The Neumann gap of a polyomino of 22 squares

· · · · · A · ·
· · · · · B · ·
· · · · C D E ·
· · · F G H I J
· · · K L M N ·
O · · P · · · ·
Q R S T · · · ·
· · · U V · · ·

With ∂ψ/∂n = 0 on the boundary of these 22 unit squares, the continuum −∇² has λ₁ = 0. Bound λ₂. Where does the comparison with a graph lose?

Bounds are rounded outwards (lower ones down, upper ones up). Widths come from the printed bounds.

Let m be the mean of ψ on a square. Over adjacent pairs, Σ(m − m′)² ≤ ∫|∇ψ|², and the variance within the squares is at most ∫|∇ψ|²/π². Adding the variances between and within them gives 1/λ₂ ≤ 1/a + 1/π², where a is the gap of the squares' graph Laplacian.

Dropping DH, EI, FK, HM and IN leaves a tree. Join every pair of squares by its path. By Cauchy–Schwarz, 22/a is at most the largest total length of the paths through one link.

link | smaller side | sizes | each side's summed distances to it | total length
KL | KOPQRSTUV | 9, 13 | 28, 33 | 9×13 + 13×28 + 9×33 = 778
GL | ABCDEFGHIJ | 10, 12 | 20, 40 | 10×12 + 12×20 + 10×40 = 760
KP | OPQRSTUV | 8, 14 | 20, 46 | 8×14 + 14×20 + 8×46 = 760
PT | OQRSTUV | 7, 15 | 13, 60 | 7×15 + 15×13 + 7×60 = 720
CG | ABCDE | 5, 17 | 8, 59 | 5×17 + 17×8 + 5×59 = 516
ST | OQRS | 4, 18 | 6, 78 | 4×18 + 18×6 + 4×78 = 492
CD | ABDE | 4, 18 | 4, 76 | 4×18 + 18×4 + 4×76 = 448
RS | OQR | 3, 19 | 3, 96 | 3×19 + 19×3 + 3×96 = 402
GH | HIJ | 3, 19 | 3, 66 | 3×19 + 19×3 + 3×66 = 312
QR | OQ | 2, 20 | 1, 115 | 2×20 + 20×1 + 2×115 = 290
BD | AB | 2, 20 | 1, 95 | 2×20 + 20×1 + 2×95 = 250
HI | IJ | 2, 20 | 1, 85 | 2×20 + 20×1 + 2×85 = 230
TU | UV | 2, 20 | 1, 85 | 2×20 + 20×1 + 2×85 = 230
LM | MN | 2, 20 | 1, 67 | 2×20 + 20×1 + 2×67 = 194
OQ | O | 1, 21 | 0, 135 | 21 + 135 = 156
AB | A | 1, 21 | 0, 115 | 21 + 115 = 136
IJ | J | 1, 21 | 0, 105 | 21 + 105 = 126
UV | V | 1, 21 | 0, 105 | 21 + 105 = 126
DE | E | 1, 21 | 0, 97 | 21 + 97 = 118
MN | N | 1, 21 | 0, 87 | 21 + 87 = 108
FG | F | 1, 21 | 0, 71 | 21 + 71 = 92

So a ≥ 11/389 and λ₂ ≥ 0.0281. The full Laplacian has the diagonal (1, 2, 2, 4, 2, 2, 4, 4, 4, 1, 3, 3, 3, 2, 1, 2, 2, 2, 2, 3, 2, 1). With 0.056 taken off it, the pivots are 0.944, 0.885, 1.94, 2.30, 1.51, 1.94, 2.77, 2.78, 2.61, 0.561, 2.30, 1.77, 1.43, −0.291, 0.944, 2.41, 0.885, 0.814, 0.715, 1.13, 1.06, 0.00036. Only N's is negative, so a > 0.056 and λ₂ ≥ 0.0556. From above, try a bilinear ψ with these corner values:

  ·   ·   ·   ·   · −12 −12   ·   ·
  ·   ·   ·   ·   · −12 −12   ·   ·
  ·   ·   ·   ·  −9 −10 −11 −11   ·
  ·   ·   ·  −6  −7  −9 −10 −11 −11
  ·   ·   ·  −4  −5  −7 −10 −11 −11
 23  23   ·   1  −1  −7  −9 −10   ·
 23  22  17  10   8   ·   ·   ·   ·
 22  21  17  13  13  14   ·   ·   ·
  ·   ·   ·  14  14  14   ·   ·   ·

Summed from A to V, ∫|∇ψ|² = (0 + 16 + 28 + 12 + 4 + 30 + 48 + 34 + 6 + 0 + 136 + 136 + 40 + 12 + 4 + 510 + 12 + 124 + 204 + 106 + 6 + 4)/6 = 736/3, ∫ψ² = (5184 + 4564 + 2770 + 3606 + 4162 + 1104 + 1788 + 2932 + 3972 + 4356 + 250 + 964 + 2470 + 3606 + 18634 + 984 + 17430 + 13402 + 7410 + 4408 + 6564 + 6808)/36 = 29342/9 and ∫ψ = −1/4. Without its mean, ψ gives λ₂ ≤ 0.0753. On triangles of diameter h, Crouzeix–Raviart elements with Liu's correction, and conforming linear ones, give these lower and upper bounds:

h | edges | lower | upper | width/upper | time
1 | 150 | 0.0608 | 0.0748 | 19% | 10 ms
1/2 | 564 | 0.0643 | 0.0699 | 8.0% | 30 ms
1/4 | 2184 | 0.0658 | 0.0681 | 3.4% | 60 ms
1/8 | 8592 | 0.06646 | 0.06733 | 1.3% | 0.5 s (also bounding λ₃ to λ₆)

Test each step on an accurate normalized trial state, of energy 0.06688 (uncertified). Its Σ(m − m′)² is 0.0566, which is 85% of that energy. Its means carry 99.5% of the norm, and their Rayleigh quotient on the graph is 0.0569, against a ≈ 0.0560. The largest jumps in m are 0.12 at KP, 0.11 at PT, 0.074 at RS and 0.066 at ST.